A stack of three layers of electrons

Fermions with the Coulomb interaction fill parallel planes, each with density 1/(πr_s²) and a neutralizing background in that plane, with no tunnelling. In Hartree units, we bound the ground-state energy per particle, ε, for d = 0.8, 2 and 4.

Layer | Height z | Charge | r_s | Flavours | Principal masses
1 | 0 | −1 | 2 | 2 | 2
2 | d | −1 | 3 | 2 | 2, 8
3 | 3d | −1 | 2 | 4 | 1, 9

Bounds on ε are rounded outwards (lower ones down, upper ones up). Gaps and the trial's gain come from the printed numbers.

A layer with ν flavours has kinetic energy at least t = 1/(ν m r_s²), and its Fermi sea has the exchange energy −8/(3π√ν r_s), with m the masses' geometric mean and exchange reduced by the ellipse. From above, each layer is independently a sea, a polarized sea or a crystal (a polarized determinant of Gaussians on a triangular lattice). Let x be its share of the particles.

Layer | Share x | t | Exchange | Best state | Kinetic | Potential
1 | 9/22 | 0.0625 | −0.300 | crystal | 0.1574 | −0.4584
2 | 4/22 | 0.0139 | −0.194 | crystal | 0.0601 | −0.3247
3 | 9/22 | 0.0208 | −0.197 | polarized | 0.0833 | −0.3945
So Σxt = 0.0366 and ε ≤ −0.298.

From below (Onsager, Lieb–Narnhofer), smear each charge of layer i, and its background, over a ball of radius Rᵢ, and let zᵢⱼ be the layers' distances. By Newton's theorem that can only lower repulsion. The smeared energy is positive, once the self-energies 3x/(5R) are added. A sheet's potential is −2πn|z|, so unsmearing the backgrounds costs xᵢ⟨|zᵢⱼ + h − h′| − zᵢⱼ⟩/r_s,j² for each ordered pair of layers, h and h′ being heights in their balls. Within a layer that's 18xR/(35r_s²). For hollow shells 3/5 and 18/35 become 1/2 and 2/3.

d = 0.8 | 1 | 2 | 3
R | 1.79 | 1.72 | 1.91
R/r_s | 0.90 | 0.57 | 0.96
self-energy | 0.1371 | 0.0634 | 0.1285
own background | 0.0941 | 0.0179 | 0.1005
The overlap 1–2 (1.79 + 1.72 > 0.8) costs 0.0285, 2–3 (1.72 + 1.91 > 1.6) costs 0.0071 and 1–3 (1.79 + 1.91 > 2.4) costs 0.0019. So ε ≥ 0.0366 − 0.3290 − 0.2125 − 0.0375, which certifies −0.543.

d = 2 | 1 | 2 | 3
R | 2 | 2.4 | 2.2
R/r_s | 1.0 | 0.80 | 1.1
self-energy | 0.1227 | 0.0455 | 0.1116
own background | 0.1052 | 0.0249 | 0.1157
The overlap 1–2 (2 + 2.4 > 2) costs 0.0078. The remaining overlap 2–3 costs less than 0.0001. So ε ≥ 0.0366 − 0.2798 − 0.2458 − 0.0079, which certifies −0.497.

d = 4 | 1 | 2 | 3
R | 2.1 | 3.1 | 2.2
R/r_s | 1.1 | 1.0 | 1.1
self-energy | 0.1169 | 0.0352 | 0.1116
own background | 0.1105 | 0.0322 | 0.1157
The overlap 1–2 (2.1 + 3.1 > 4) costs 0.0002. So ε ≥ 0.0366 − 0.2637 − 0.2584 − 0.0002, which certifies −0.486.

ε ≥ | d = 0.8 | d = 2 | d = 4
equal shells | −0.568 (R = 1.46) | −0.520 (R = 1.7) | −0.511 (R = 1.83)
unequal shells | −0.567 | −0.519 | −0.506
unequal balls | −0.543 | −0.497 | −0.486
best gap/0.335, the trial's gain over Σxt | 73% | 59% | 56%